Raising a lower bound one operator at a time: one C–N π bond and one unpaired electron of the radical cation of 1-azabutadiene with its C3–N–H9 angle at 105°

C₃H₅N⁺, the radical cation of 1-azabutadiene (SMILES C=CC=N, with its heavy atoms numbered from the left), with its C3–N–H9 angle set to 105°. Bond lengths in Å: C3–N 1.22. We keep 3 electrons in 3 localized ROHF/cc-pVDZ orbitals of the doublet, and freeze the other 26. Filled in the mean field: 1 = π(C3–N). Half filled: 2 = sp(N). Empty: 3 = π*(C3–N).

Let a_p and b_p remove an up and a down electron from orbital p, and E_pq = a_p†a_q + b_p†b_q. Then H = Σ h_pq E_pq + ½ Σ (pq|rs) (E_pq E_rs − δ_qr E_ps) is defined by these rounded integrals, with h_pq = h_qp and (pq|rs) = (qp|rs) = (rs|pq). Any others are set to zero. That can drop small repulsion integrals, apart from their mean field, which we add to h. With that and the rounding, this H is only a model of the active space. Energies are in millihartree.
h11 = −1862, h22 = −1924, h33 = −1237, h13 = 203
(11|11) = 569, (11|22) = 533, (11|33) = 473, (22|22) = 685, (22|33) = 420, (33|33) = 531
(12|12) = 32, (13|13) = 119, (23|23) = 19
(11|13) = −88, (22|13) = −126, (33|13) = 32
(12|23) = −22

E₀ is the lowest energy of this finite-basis H for N↑ = 2 up and N↓ = 1 down electrons. Write u_p = a_p†a_p and d_p = b_p†b_p for the occupations. ⟨H⟩ is linear in the moments, the expectation values of normal-ordered products, which make up the reduced density matrices (RDMs). As H is real, we can take the state to be real, so that a product and its adjoint have the same moment. Minimizing ⟨H⟩ over all values of the moments that meet a chosen set of necessary conditions is a semidefinite program, and gives a lower bound (the variational 2-RDM method, or bootstrap).

The N-representability conditions that we impose are:
- Sum rules: ⟨(N↑ − 2)X⟩ = ⟨(N↓ − 1)X⟩ = 0, where X is 1, a_p†a_q or b_p†b_q.
- Products of occupations have the moments of some probability distribution over determinants. Any other moment has the box bounds ±0.5.
- The square O†O has ⟨O†O⟩ ≥ 0 for every real combination O of the operators in a chosen basis, so that their moment matrix ⟨A†B⟩ is positive semidefinite. It has a block for each way of changing N↑ and N↓: a†a (with b†b and 1), a†b, b†a, aa, ba, bb, a†a†, a†b†, b†b†, a, b, a† and b†. Complete blocks give the P (pair), Q (hole pair) and G (particle–hole) conditions.

This H is small enough to diagonalize, so we do that first. To make a trial state, we take the main kets of the exact lowest state, and optimize and round their amplitudes. This trial state, which we don't normalize, gives an upper bound. In its kets, pq creates the singlet pair a_p†b_q† + a_q†b_p†, pp creates a_p†b_p†, and a lone p creates a_p†.
ψ = 200|11 2⟩ − 25|33 2⟩ − 13|23 1⟩
Its energy is U ≈ −4062.195, and its correlation energy, counted from its first ket, is 17.2. The orbitals hold 1.96, 1.00 and 0.04 electrons. By the gap we mean U minus the lower bound, and by a gain or loss a rise or fall of the lower bound. We also solve with complete blocks beforehand, and use that bound and E₀ to judge our progress and decide when to stop.

We start with the operators that act on a single orbital:
Complete blocks: a, b, a†, b†
Block a†a: 1, u1, u2, u3, d1, d2, d3
Block a†b: a1†b1, a2†b2, a3†b3
Block b†a: b1†a1, b2†a2, b3†a3
Block ba: b1a1, b2a2, b3a3
Block a†b†: a1†b1†, a2†b2†, a3†b3†
The bound is then −4473.

At each step we look for single operators or small groups that would rule out the current minimizer, and shortlist them, mainly by cheap estimates that use ψ. We try each candidate by solving again, and keep the one that raises the bound most per operator. Those that we show or work through are picked afterwards: the winner, and a sample that favours large gains and violations. Choices are made before rounding, and ties or very near ties are broken arbitrarily. Gains, losses and computed bounds follow from the rounded gaps, so a very small gain or loss shows as zero. Moments, matrix entries, weights and other diagnostics are each rounded from unrounded values, so they can disagree in the last digits, or show as zero when small. Numbers are computed in floating point unless they are called proved. Proved bounds are rounded outwards, and the windows between them come from the printed numbers, as do percentages. By the minimizer we mean the optimal moments, taken near their analytic centre if they aren't unique.

The dual solution is a certificate: it writes ⟨H⟩ as the bound plus nonnegative terms, such as weighted squares. A term's slack is its value in ψ, so the slacks add up to the gap and show where the bound, or ψ, falls short. In a tight certificate, an operator's square can therefore have a large weight only if the operator nearly annihilates ψ. A certificate's split into squares isn't unique, so squares that we quote in different places can come from different splits. In tables, O combines the new operators, and perhaps some already in the basis, so that its square has a negative average at the minimizer.

Step 1. The gap is 411. We try 20 candidates, and show 7.
Slack in each block or other part of the certificate, leaving out any that rounds to zero: box bounds 394, determinants 1, a†b 1, ba 1, a 1, b 10, a† 2, b† 1.
Terms with most slack, taking at most one from each block: 240(0.5 + ⟨u3b1†b3⟩) has 120; 240(0.5 + ⟨d3a1†a3⟩) has 118; 76(0.5 − ⟨d2a1†a3⟩) has 38.
The off-diagonal moments that lower the minimizer's energy most, relative to ψ, are ⟨d2a1†a3⟩ = 0.5 (0.00 in ψ; coefficient −252 in ⟨H⟩, counting every term with this moment), ⟨u2b1†b3⟩ = 0.5 (0.06 in ψ; coefficient −252 in ⟨H⟩) and ⟨b1†b3⟩ = −0.15 (0.06 in ψ; coefficient 406 in ⟨H⟩).
add | O | ⟨O†O⟩ | in ψ | gain
b1†b3 | u3 + b1†b3 | −1.0 | 0.04 | 163
a1†b2, a2†b1, a2†b3 | a2†b3 + 0.8 a2†b1 + 0.6 a1†b2 | −1.6 | 0 | 68
a1†b3 | a1†b3 + a2†b2 | −1.0 | <0.01 | 151
b1†a3 | b1†a3 − b3†a3 | −1.0 | 0.02 | 143
b3a1 | b3a1 − b2a2 | −1.0 | <0.01 | 152
b1a3 | b2a2 − b1a3 | −1.0 | 0 | 152
a2†b1†, a2†b3† | a2†b1† − a2†b3† | −1.3 | 0.01 | 46
We keep b1†b3, which moves an electron from π*(C3–N) to π(C3–N). Since b1†b3 takes an electron from the nearly empty π*(C3–N), it nearly annihilates ψ, and its square averages to only 0.019 there. The new certificate has b1†b3 in the square of u3 + 0.48 b1†b3 − 0.47 d3 − 0.53 + …, with weight 331.

Step 2. The gap is 248.3. We try 21 candidates, and show 11.
Terms with most slack: 240(0.5 + ⟨d3a1†a3⟩) has 118; 76(0.5 − ⟨d2a1†a3⟩) has 38.
(a) The minimizer has ⟨d2a1†a3⟩ = 0.5 (0.00 in ψ; coefficient −252 in ⟨H⟩), ⟨u3⟩ = 0.02, ⟨d2⟩ = 0 and ⟨u1u3⟩ = 0. For O = a1†a3 − d2,
⟨O†O⟩ = [⟨u3⟩ − ⟨u1u3⟩] + ⟨d2⟩ − 2⟨d2a1†a3⟩ = 0.02 + 0.00 − 1.00 = −0.98, against 0.02 in ψ.
Adding a1†a3 would constrain ⟨d3a1†a3⟩ and ⟨d2a1†a3⟩, whose box-bound terms have slack 118 + 38 = 156. It gains 158.3.
(b) The minimizer has ⟨a1†b3†b2a2⟩ = 0.5 (0.00 in ψ; coefficient −44 in ⟨H⟩), ⟨u1d3⟩ = 0 and ⟨u2d2⟩ = 0. For O = b3a1 − b2a2,
⟨O†O⟩ = ⟨u1d3⟩ + ⟨u2d2⟩ − 2⟨a1†b3†b2a2⟩ = 0.00 + 0.00 − 1.00 = −1.00, against less than 0.01 in ψ.
Adding b3a1 would constrain ⟨d3a1†a3⟩ and ⟨a1†b3†b2a2⟩, whose box-bound terms have slack 118 + 22 = 140. It gains 143.4.
Gains from other candidates: a1†a2 and b3†b2 → 21.8; a2†a1 and b2†b3 → 21.9; a2†a1, b2†b3 and b3†b2 → 43.9; a3†a1 → 119.5; b3†b1 → 1.7; a1†b3 → 143.9; b1†a2, b2†a1 and b2†a3 → 41.5; b1a3 → 24.9; a1†b3† → 36.3.
We keep a1†a3, which moves an electron from π*(C3–N) to π(C3–N). Since a1†a3 takes an electron from the nearly empty π*(C3–N), it nearly annihilates ψ, and its square averages to only 0.015 there. The new certificate has a1†a3 in the square of d3 + 0.63 a1†a3 + 0.44 u1 − 0.61 + …, with weight 251.

Step 3. The gap is 90.0. We try 18 candidates, and show 7.
Slack by part: box bounds 85, a†a 3, a†b 2.
Off the diagonal, the energy is lowered most by ⟨a1†a3⟩ = −0.08 (−0.01 in ψ; coefficient 406 in ⟨H⟩), ⟨a1†b3†b2a2⟩ = 0.5 (0.00 in ψ; coefficient −44 in ⟨H⟩) and ⟨a2†b2†b1a3⟩ = 0.5 (0.00 in ψ; coefficient −44 in ⟨H⟩).
The minimizer has ⟨a1†b3†b2a2⟩ = 0.5 (0.00 in ψ; coefficient −44 in ⟨H⟩), ⟨u1⟩ = 0.96, ⟨u2⟩ = 1.00, ⟨d2⟩ = 0.00, ⟨d3⟩ = 0.04, ⟨u1d3⟩ = 0.02 and ⟨u2d2⟩ = 0.00. For O = a1†b3† − a2†b2†,
⟨O†O⟩ = [1 − ⟨u1⟩ − ⟨d3⟩ + ⟨u1d3⟩] + [1 − ⟨u2⟩ − ⟨d2⟩ + ⟨u2d2⟩] − 2⟨a1†b3†b2a2⟩ = 0.02 + 0.00 − 1.00 = −0.98, against 0 in ψ.
Adding a1†b3† would constrain ⟨a1†b3†b2a2⟩, whose box-bound term has slack 22. It gains 23.1.
Other candidates:
add | O | ⟨O†O⟩ | in ψ | gain
a1†a2, a2†a1, b3†b2 | b3†b2 − 0.7 a1†a2 − 0.7 a2†a1 | −1.4 | <0.01 | 43.3
a1†a2, b3†b2 | a1†a2 − b3†b2 | −1.0 | <0.01 | 21.4
a1†b3 | a1†b3 + a2†b2 | −1.0 | <0.01 | 23.0
b3a1 | b3a1 − b2a2 | −1.0 | <0.01 | 22.5
b1a3 | b2a2 − b1a3 | −1.0 | 0 | 23.3
a3†b1† | a2†b2† − a3†b1† | −1.0 | <0.01 | 22.3
We keep b1a3, which takes a pair from π(C3–N) and π*(C3–N). The new certificate has b1a3 in the square of b3a3 + 0.22 b1a3 − 0.22 b2a2 + 0.13 b1a1, with weight 453, and its cross terms with b1a3 supply all of the coefficient −44 of ⟨a2†b2†b1a3⟩ in ⟨H⟩.

Step 4. The gap is 66.7. We try 16 candidates, and show 9.
(a) The minimizer has ⟨a2†b1†b2a3⟩ = 0.5 (0.06 in ψ; coefficient −44 in ⟨H⟩), ⟨d1⟩ = 0.98, ⟨d2⟩ = 0.00, ⟨u2d2⟩ = 0.00 and ⟨u3d1⟩ = 0.00. For O = a2†b2 + 0.4 a3†b1,
⟨O†O⟩ = [⟨d2⟩ − ⟨u2d2⟩] + 0.16[⟨d1⟩ − ⟨u3d1⟩] − 0.8⟨a2†b1†b2a3⟩ = 0.00 + 0.16 − 0.40 = −0.24, against 0.11 in ψ.
Adding a3†b1 would constrain ⟨a2†b1†b2a3⟩, whose box-bound term has slack 19. It gains 22.7.
(b) The minimizer has ⟨a1†b3†b2a2⟩ = 0.5 (0.00 in ψ; coefficient −44 in ⟨H⟩) and ⟨u1d3⟩ = 0.00. For O = b3a1 − b2a2,
⟨O†O⟩ = ⟨u1d3⟩ + ⟨u2d2⟩ − 2⟨a1†b3†b2a2⟩ = 0.00 + 0.00 − 1.00 = −1.00, against less than 0.01 in ψ.
Adding b3a1 would constrain ⟨a1†b3†b2a2⟩, whose box-bound term has slack 22. It gains 23.8.
(c) The minimizer has ⟨u1⟩ = 0.98, ⟨u2⟩ = 1.00 and ⟨d3⟩ = 0.02. For O = a1†b3† − a2†b2†,
⟨O†O⟩ = [1 − ⟨u1⟩ − ⟨d3⟩ + ⟨u1d3⟩] + [1 − ⟨u2⟩ − ⟨d2⟩ + ⟨u2d2⟩] − 2⟨a1†b3†b2a2⟩ = 0.00 + 0.00 − 1.00 = −1.00, against 0 in ψ.
Adding a1†b3† would constrain ⟨a1†b3†b2a2⟩, whose box-bound term has slack 22. It gains 22.0.
Gains from other candidates: a1†a2, a2†a1 and b3†b2 → 43.7; a1†a2 and b3†b2 → 21.7; a2†a1, b2†b3 and b3†b2 → 43.9; a2†a1 and b3†b2 → 22.0; a1†b3 → 22.4; a3†b1† → 1.4.
We keep b3a1, which takes a pair from π(C3–N) and π*(C3–N). To see why b3a1 and b1a1 go together, note that b3a1|23 1⟩ = −b1a1|11 2⟩. These kets have amplitudes −13 and 200 in ψ, so they cancel in b3a1 − 0.065 b1a1. Its square averages to 0 in ψ, against 0.0041 for b3a1 alone. The new certificate has b3a1 in the square of b3a1 + 0.69 b1a3 − 0.13 b2a2 − 0.06 b1a1 + …, with weight 168, and its cross terms with b3a1 supply all of the coefficient −44 of ⟨a1†b3†b2a2⟩ in ⟨H⟩.

Step 5. The gap is 42.9. We try 16 candidates, and show 8.
Slack by part: box bounds 40.9, a†a 1.6, a†b 0.4.
Terms with most slack: 44(0.5 − ⟨a1†b2†b3a2⟩) has 22; 44(0.5 − ⟨a2†b1†b2a3⟩) has 19.
Off the diagonal, the energy is lowered most by ⟨a1†b2†b3a2⟩ = 0.5 (0.01 in ψ; coefficient −44 in ⟨H⟩), ⟨a2†b1†b2a3⟩ = 0.5 (0.06 in ψ; coefficient −44 in ⟨H⟩) and ⟨u2b1†b3⟩ = 0.072 (0.063 in ψ; coefficient −252 in ⟨H⟩).
The minimizer has ⟨a1†b2†b3a2⟩ = 0.5 (0.01 in ψ; coefficient −44 in ⟨H⟩), ⟨u1⟩ = 0.98, ⟨u2⟩ = 1.00, ⟨d2⟩ = 0.00, ⟨d3⟩ = 0.02, ⟨u1d2⟩ = 0.00 and ⟨u2d3⟩ = 0.02. For O = a1†b2† − a2†b3†,
⟨O†O⟩ = [1 − ⟨u1⟩ − ⟨d2⟩ + ⟨u1d2⟩] + [1 − ⟨u2⟩ − ⟨d3⟩ + ⟨u2d3⟩] − 2⟨a1†b2†b3a2⟩ = 0.02 + 0.00 − 1.00 = −0.98, against less than 0.01 in ψ.
Adding a1†b2† and a2†b3† would constrain ⟨a1†b2†b3a2⟩, whose box-bound term has slack 21.7. They gain 21.9, though neither helps alone.
Other candidates:
add | O | ⟨O†O⟩ | in ψ | gain
a1†a2, b3†b2 | a1†a2 − b3†b2 | −1.0 | <0.01 | 21.7
a2†a1, b2†b3 | a2†a1 − b2†b3 | −1.0 | 0.01 | 21.7
a1†b3 | a1†b3 + a2†b2 | −1.0 | <0.01 | 22.4
a3†b1 | a2†b2 + 0.4 a3†b1 | −0.24 | 0.11 | 21.2
b1†a3 | b1†a3 + 0.4 b2†a2 | −0.22 | 0.13 | 15.3
b2a1, b3a2 | b2a1 − b3a2 | −1.0 | 0.01 | 21.8
b1a2, b2a3 | b2a3 − 0.4 b1a2 | −0.24 | 0.11 | 18.8
We keep a1†b3, which moves an electron from π*(C3–N) to π(C3–N) and flips its spin.

Step 6. The gap is 20.50. We try 6 candidates.
Terms with most slack: 44(0.5 − ⟨a2†b1†b2a3⟩) has 19.
Off the diagonal, the energy is lowered most by ⟨a2†b1†b2a3⟩ = 0.5 (0.06 in ψ; coefficient −44 in ⟨H⟩), ⟨a1†a3⟩ = −0.020 (−0.008 in ψ; coefficient 406 in ⟨H⟩) and ⟨u2b1†b3⟩ = 0.0665 (0.0635 in ψ; coefficient −252 in ⟨H⟩).
The minimizer has ⟨a2†b1†b2a3⟩ = 0.5 (0.06 in ψ; coefficient −44 in ⟨H⟩), ⟨u2⟩ = 1, ⟨u3⟩ = 0.02, ⟨u2d2⟩ = 0 and ⟨u3d1⟩ = 0.00. For O = b1†a3 + 0.4 b2†a2,
⟨O†O⟩ = [⟨u3⟩ − ⟨u3d1⟩] + 0.16[⟨u2⟩ − ⟨u2d2⟩] − 0.8⟨a2†b1†b2a3⟩ = 0.02 + 0.16 − 0.40 = −0.22, against 0.13 in ψ.
Adding b1†a3 would constrain ⟨a2†b1†b2a3⟩, whose box-bound term has slack 19.2. It gains 16.26.
Other candidates:
add | O | ⟨O†O⟩ | in ψ | gain
a2†a3, b2†b1 | a2†a3 − 0.4 b2†b1 | −0.24 | 0.11 | 20.30
a3†a2, b1†b2 | b1†b2 − 0.4 a3†a2 | −0.24 | 0.11 | 13.34
a3†b1 | a2†b2 + 0.4 a3†b1 | −0.24 | 0.11 | 20.47
b1a2, b2a3 | b2a3 − 0.4 b1a2 | −0.24 | 0.11 | 20.39
a2†b1†, a3†b2† | a2†b1† − 0.4 a3†b2† | −0.24 | 0.11 | 20.39
We keep a3†b1, which moves an electron from π(C3–N) to π*(C3–N) and flips its spin. Note that a1†b3|33 2⟩ = −a3†b1|11 2⟩. These kets have amplitudes −25 and 200 in ψ, so they cancel in a1†b3 − 0.12 a3†b1. Its square averages to 0.00002 in ψ, against 0.015 for a1†b3 alone. The new certificate has a3†b1 in the square of a1†b3 − 0.33 a2†b2 − 0.16 a3†b1 + 0.15 a3†b3 + …, with weight 426, and its cross terms with a3†b1 supply all of the coefficient −44 of ⟨a2†b1†b2a3⟩ in ⟨H⟩.

With 6 operators added, the bound is −4062.222 and the gap is 0.027. We stop here, because little is left to gain in this way.

Completing every block, which gives all of P, Q and G, would leave a gap of 0.027. Adding the T1 and T2 conditions as well, ⟨O†O + OO†⟩ ≥ 0 for every cubic O, would leave 0.027.

To see which of the first 5 choices still matter, we take each out of the final basis in turn:
operators | gain when added | loss if removed now
b1†b3 | 163 | 0.001
a1†a3 | 158.3 | 10.99
b1a3 | 23.3 | 23.58
b3a1 | 23.8 | 22.00
a1†b3 | 22.4 | 21.69

Call an orbital full if it holds over 1.5 electrons in ψ, empty if under 0.5, and otherwise half-full. This is what the bound loses when a whole class of operators is taken out of the basis, leaving aside the constant and any linear operators:
takes electrons from | puts them into | operators | loss
full | full | 4 | 32.1
empty | full | 3 | 36.4
half-full | half-full | 4 | 93.5
empty | empty | 4 | 19.16
full | empty | 1 | 20.47
full, full | – | 1 | 0.534
empty, full | – | 2 | 45.8
half-full, half-full | – | 1 | 44.5
empty, empty | – | 1 | 2.98
– | full, full | 1 | 10.80
– | half-full, half-full | 1 | 11.42
– | empty, empty | 1 | 0.030

A cheaper search takes the candidate with the highest score per operator at each step, without trying the others. Let −v be the lowest eigenvalue that the candidate's block would have at the minimizer, and s the average in ψ of that eigenvector's square. From the same start, each score picks up to 6 operators, and stops sooner if it finds no candidate that fits. These are its picks, and the gap after each:
By the violation v: b1†b3 → 248.3; b3a1 → 104.9; a3†b1† → 47.9; a1†b3 → 24.14; a3†b1 → 1.630; b1a3 → 0.027.
By the relative violation v/(v + s): a1†b3 → 259.5; a1†b3† → 237.4; b1†b3 → 82.3; a3†b1† → 21.26; b1a3 → 20.74; a1†a3 → 20.51.
By their product v²/(v + s): b1†b3 → 248.3; b3a1 → 104.9; a3†b1† → 47.9; a1†b3 → 24.14; a3†b1 → 1.630; b1a3 → 0.027.
The search above left 0.027 after 6 operators.

For a proof in whole numbers, we take the conditions that we chose, and leave out operators or split blocks wherever that loses little. We then search for whole numbers near their sum-of-squares certificate for 40⟨H⟩, by lattice reduction and simulated annealing. Each Gram matrix Z below is given by its lower triangle. It is positive semidefinite, since in Gaussian elimination no pivot is negative, and a zero pivot has only zeros beside it, and so Σ Z_AB ⟨A†B⟩ ≥ 0.

1: 19023
d3: −13879 10219
u1: −13871 10211 10207
d1: −5152 3668 3664 1488
u3: −5147 3663 3662 1485 1485
a1†a3: −4321 3243 3241 1080 1079 1071
b1†b3: −402 302 302 100 100 100 10
Pivots: 19023, 93, 3.9, 0, 0.75, 0.63, 0.65

a1†b3: 22068
a2†b2: 880 13843
a3†b3: −842 −760 7636
a1†b1: −1249 −1280 −1758 5064
a3†b1: −2660 880 −409 151 419
Pivots: 22068, 13808, 7566, 4421, 0.01

b3a3: 14169
b1a3: 5811 6816
b3a1: 2235 2902 5309
b2a2: 615 −880 −880 812
b1a1: 1680 591 −31 127 217
Pivots: 14169, 4433, 4067, 442, 0.01

a2†b2†: 4388
a1†b1†: 1153 3329
a3†b3†: 145 420 53
Pivots: 4388, 3026, 0.01

Sum rules: (N↑ − 2)(−8320 a1†a3 − 10080 b1†b3) + (N↓ − 1)(−10080 a1†a3 − 8320 b1†b3)
Subtract the averages of all these from 40⟨H⟩. For example, these coefficients of 40⟨H⟩ split as follows:
⟨a1†a3⟩: 16240 = −2160 (a†a) + 18400 (sum rules)
⟨b1†b3⟩: 16240 = −604 (a†a) − 3316 (a†b) + 20160 (sum rules)
⟨u1b1†b3⟩: −7040 = 604 (a†a) + 2498 (a†b) − 62 (ba) − 10080 (sum rules)
⟨u2a1†a3⟩: −8320 = −8320 (sum rules)
⟨a1†b1†b3a3⟩: 9520 = 5320 (a†b) + 3360 (ba) + 840 (a†b†)
⟨d3a1†a3⟩: 2560 = 6486 (a†a) + 1684 (a†b) + 4470 (ba) − 10080 (sum rules)
⟨u2b1†b3⟩: −10080 = −10080 (sum rules)
⟨a2†b1†b2a3⟩: −1760 = −1760 (a†b)
The part of the remainder that has only occupations is −26793 − 53616⟨u1⟩ − 72572⟨u2⟩ − 41689⟨u3⟩ − 67818⟨d1⟩ − 86415⟨d2⟩ − 61602⟨d3⟩ + 20040⟨u1u2⟩ + 7907⟨u1u3⟩ + 16950⟨u1d1⟩ + 21320⟨u1d2⟩ + 15257⟨u1d3⟩ + 16040⟨u2u3⟩ + 21320⟨u2d1⟩ + 36043⟨u2d2⟩ + 16800⟨u2d3⟩ + 9553⟨u3d1⟩ + 16800⟨u3d2⟩ + 7328⟨u3d3⟩ + 20040⟨d1d2⟩ + 6834⟨d1d3⟩ + 16040⟨d2d3⟩.
Its lowest values on determinants are −162489 on u1u2d1, −162488 on u2u3d3, −162486 on u1u3d2, −162486 on u1u2d3, −161993 on u1u2d2 and −161959 on u2u3d1.
Every other moment cancels.
So E₀ ≥ −162489/40. The computed bound was −4062.222, so this shorter proof gives up 0.003.

With the trial state, we have proved −4062.225 ≤ E₀ ≤ −4062.194, a window of 0.031, or 0.18% of ψ's correlation energy. Our earlier diagonalization gave E₀ ≈ −4062.221, so the lower bound is off by 0.004 and the upper by 0.027.